The lowest [3,1]D level of four electrons on a many-valley donor of charge 10, by projecting the repulsion

In an isotropic effective-mass model, four electrons with spin and valley labels are bound to a fixed charge Z = 10. In the continuum and in effective hartree, H = Σᵢ(pᵢ²/2 − 10/rᵢ) + Σᵢ<ⱼ 1/rᵢⱼ. The sector [3,1]D has an orbital function of Young symmetry [3,1] (three electrons can share an orbital, but not four), L = 2 and even parity, with multiplets at E₁ ≤ E₂ ≤ …. Enclose E₁.

Bounds and ranges are rounded outwards (lower ends down, upper ends up), with the blocks' levels rounded down. The shares kept and each step's gap come from the printed numbers.

Without repulsion the orbitals lie at −50/n², and [3,1]D begins with 1s³3d at −155.556; 1s³4d at −153.125. So E₁ ≥ −155.556. As Z → ∞ the lowest level becomes 1s³3d. The hydrogenic Slater integrals of 1s³3d, in units of Z, are F⁰ = 5/8 for 1s²; F⁰ = 1819/16384, G² = 81/65536 for 1s3d.

For a projector P on pair functions, Cauchy–Schwarz gives 1/r₁₂ ≥ P(P r₁₂ P)⁻¹P (Bazley). With a single function this replaces ⟨1/r₁₂⟩ by 1/⟨r₁₂⟩. At Z = 10 the six pairs of 1s³3d [3,1]D are:
pair | number | ⟨1/r₁₂⟩ | ⟨r₁₂⟩ | share kept
1s² [2]S | 3 | F⁰ = 6.250 | 0.2188 | 73%
1s3d [1,1]D | 2 | F⁰ − G²/5 = 1.108 | 1.061 | 85%
1s3d [2]D | 1 | F⁰ + G²/5 = 1.113 | 1.061 | 85%
Summed over pairs, that keeps 16.5 of a repulsion of 22.1.

Let P cover all pairs from 1s, 3d, so that an electron outside this set feels no repulsion. Lower all omitted orbitals of each l to the first of them, written for instance ≥4d (Fox). This comparison Hamiltonian splits into blocks. The inner block, with all four in the set, has seven states, starting at −139.015. The others have infinitely degenerate levels. Here are the lowest few, one for each symmetry of the core, which is named by its largest component:
1s³ [3]S + ≥4d: −136.286 − 50/16 ≥ −139.411
1s² [2]S + ≥2p, ≥2p: −95.429 − 50/4 − 50/4 ≥ −120.429
The first undercuts −139.015, so E₁ ≥ −139.411.

Next we add hydrogenic shells or compact orbitals r^(l+j) exp(−20r), j = 0, 1, …, whose one-electron levels are also replaced by lower bounds. Compact (1,1) means one s and one p in all. At each step E₁ lies above the lesser of the two block columns, and below full CI in the same orbitals, all verified in interval arithmetic. Gaps are relative to 20.802, the best CI energy's rise above −155.556, and times leave out the integrals and the other moves.
step | added | states | inner block's lowest level | lowest other block | CI | gap | seconds | other moves tried, and their gaps
1 | 1s, 3d | 7 | −139.015 | [3]S + ≥4d at −139.411 | −133.477 | 29% | 0.1 | –
2 | compact (1,1) | 40 | −136.300 | [3]S + ≥4d at −136.692 | −133.783 | 14% | 0.1 | 4d: 25%
3 | compact (2,2,1) | 444 | −135.451 | [3]S + ≥4d at −135.842 | −134.129 | 8.2% | 0.3 | 4d: 10%
4 | 4d | 987 | −135.494 | [3]S + ≥5d at −134.717 | −134.591 | 4.3% | 0.5 | compact (3,3,2,1): 6.4%
5 | compact (3,3,2,1) | 5406 | −135.234 | [3]S + ≥5d at −134.460 | −134.707 | 2.5% | 1.3 | 5d: 4.3%; 4f: 4.3%
6 | compact (5,4,3,2) | 20254 | −135.125 | [3]S + ≥5d at −134.356 | −134.745 | 1.8% | 4.3 | 5d: 2.5%; 4f: 2.5%
7 | 5d | 27990 | −135.121 | [3]S + ≥6d at −133.745 | −134.754 | 1.8% | 5.3 | 4f: 1.8%
Step 4 moves the limiting block's ≥4d to ≥5d, worth 50(1/16 − 1/25) = 1.13, and the bound, now set by the inner block, gains 0.348. Thus −135.121 ≤ E₁ ≤ −134.754, from step 7.

These diagnostics are uncertified, and use unrounded values. The last CI state's repulsion of 19.5 comes mainly from the pair symmetries below. The fourth column is the share that the projection misses in each step's own CI state. The last is how far the lowest inner level, whichever state that then is, falls if this symmetry's repulsion is dropped.
symmetry | pairs | repulsion | missed at steps 1–7 | fall
[2]S | 3.00 | 17.2 | 27%, 6.6%, 3.1%, 3.1%, 2.2%, 1.8%, 1.8% | 17.6
[1,1]D | 2.00 | 1.54 | 15%, 15%, 14%, 2.4%, 1.9%, 1.5%, 1.3% | 1.78
[2]D | 1.00 | 0.770 | 15%, 15%, 14%, 2.5%, 2.0%, 1.5%, 1.4% | 0.845
In all 0.33 is missed, 91% of it in [2]S pairs, against a last gap of 0.367. Traces aside, the CI state (in brackets, the inner block's) has 2.999 (2.999) s and 1.000 (1.000) d electrons, and in unscreened orbitals it includes 77% (82%) 1s³3d and 21% (16%) 1s³4d.

The [3,1]D continuum starts at the lowest [3]S level of three electrons, which a separate calculation puts in [−132.06, −132.05]. So E₁ is bound by 2.69 to 3.08. With the inner block's next level in place of its lowest, the lower bound on E₂ first clears −134.754 at step 4, with −134.717, and reaches −133.912 at step 7, which proves E₂ − E₁ ≥ 0.842.

Beyond first order, Δ = E₁ + (14/9)Z² − 2.20782Z lies in [−1.644, −1.276]. Projection and CI at other charges give:
Z = 6 (1s, 3d–5d, 4f + 14 compact): E₁ in [−44.212, −44.044], Δ in [−1.459, −1.290]
Z = 18 (1s, 3d–6d + 14 compact): E₁ in [−466.309, −465.508], Δ in [−2.050, −1.248]